Proving the ground-state spin of a linear bridge between formally t₂g² and t₂g⁴ ions as the hopping varies

The cluster has eight orbitals and 10 electrons, with model parameters in eV:
- ion A: orbitals xz, yz and xy at ε = −2; U = 6, J = 1
- ligand L: orbitals x and y at ε = −6; U = 3, J = 0.6
- ion B: orbitals xz, yz and xy at ε = −13; U = 6, J = 1
Each atom has Σ εᵢnᵢ + U Σ nᵢ↑nᵢ↓, plus Kanamori's (U − 5J/2)nᵢnⱼ − 2J Sᵢ·Sⱼ + J(c†ᵢ↑c†ᵢ↓cⱼ↓cⱼ↑ + h.c.) for each pair of its orbitals. The hopping −t Σσ (c†ᵢσ cⱼσ + h.c.) has t = 0.9 for A(xz)–L(x), A(yz)–L(y), B(xz)–L(x) and B(yz)–L(y).

Let H(λ) be this Hamiltonian with every hopping multiplied by λ. E(S) is the finite model's lowest energy with 10 electrons and total spin S. Which spin is lowest at each point of 1.6 ≤ λ ≤ 2.4?

Lower bounds are rounded down, intervals where the spin is proved are rounded inwards, and those that contain a crossing outwards. Percentages come from the printed intervals.

Values on a grid prove nothing in between, but each E is a minimum of functions linear in λ, and so is concave. It therefore lies above the chord through any two lower bounds, between their points, and below the straight line ⟨H(λ)⟩ of any one trial state, whose slope is that state's hopping energy per unit λ. The lower bounds below come from verified Cholesky factorizations (the numbers of multiplets are 1176 for S = 0 and 1512 for S = 1; 9.0 s in all), and the lines from the lowest state at each point, rounded upwards.

λ | E(0) ≥ | line above E(0) | E(1) ≥ | line above E(1) | other spins ≥
1.6 | −43.9557 | −40.3417 − 2.2587λ | −43.9348 | −40.3508 − 2.2399λ | −43.8504
1.8 | −44.4285 | −39.9887 − 2.4665λ | −44.4060 | −39.9562 − 2.472λ | −44.2703
2 | −44.9412 | −39.6253 − 2.6579λ | −44.9234 | −39.5215 − 2.7009λ | −44.7170
2.2 | −45.4906 | −39.2592 − 2.8323λ | −45.4856 | −39.0642 − 2.9187λ | −45.1878
2.25 | −45.6332 | −39.1681 − 2.8733λ | −45.6328 | −38.9494 − 2.9703λ | −45.3090
2.4 | −46.0731 | −38.8969 − 2.99λ | −46.0895 | −38.6096 − 3.1166λ | −45.6801

The lines above E(0) from λ = 2 and 2.2 meet at λ ≈ 2.099197, at a height of −45.2048. The nearest rival chord, under E(1), is at −45.2022 there and clears both ends too, so S = 0 on that whole interval. The points were chosen one at a time, each near the middle of a long stretch that was still open. Using every interval's chords and the lines from its two ends, they decide this much:

point added | proved | share of the range left open
1.6 and 2.4 | S = 0 on (1.6, 1.647); S = 1 on (2.366, 2.4) | 90%
2 | S = 0 on (1.6, 1.697) and (1.906, 2.068); S = 1 on (2.344, 2.4) | 61%
2.2 | S = 0 on (1.6, 1.697) and (1.906, 2.224); S = 1 on (2.32, 2.4) | 38%
1.8 | S = 0 on (1.6, 2.224); S = 1 on (2.32, 2.4) | 12%
2.25 | S = 0 on (1.6, 2.251); S = 1 on (2.267, 2.4) | 2.0%

The singlet and the triplet cross somewhere in 2.251 ≤ λ ≤ 2.267. At λ = 2.25 their lines' slopes are −2.8733 and −2.9703, so raising λ favours the triplet.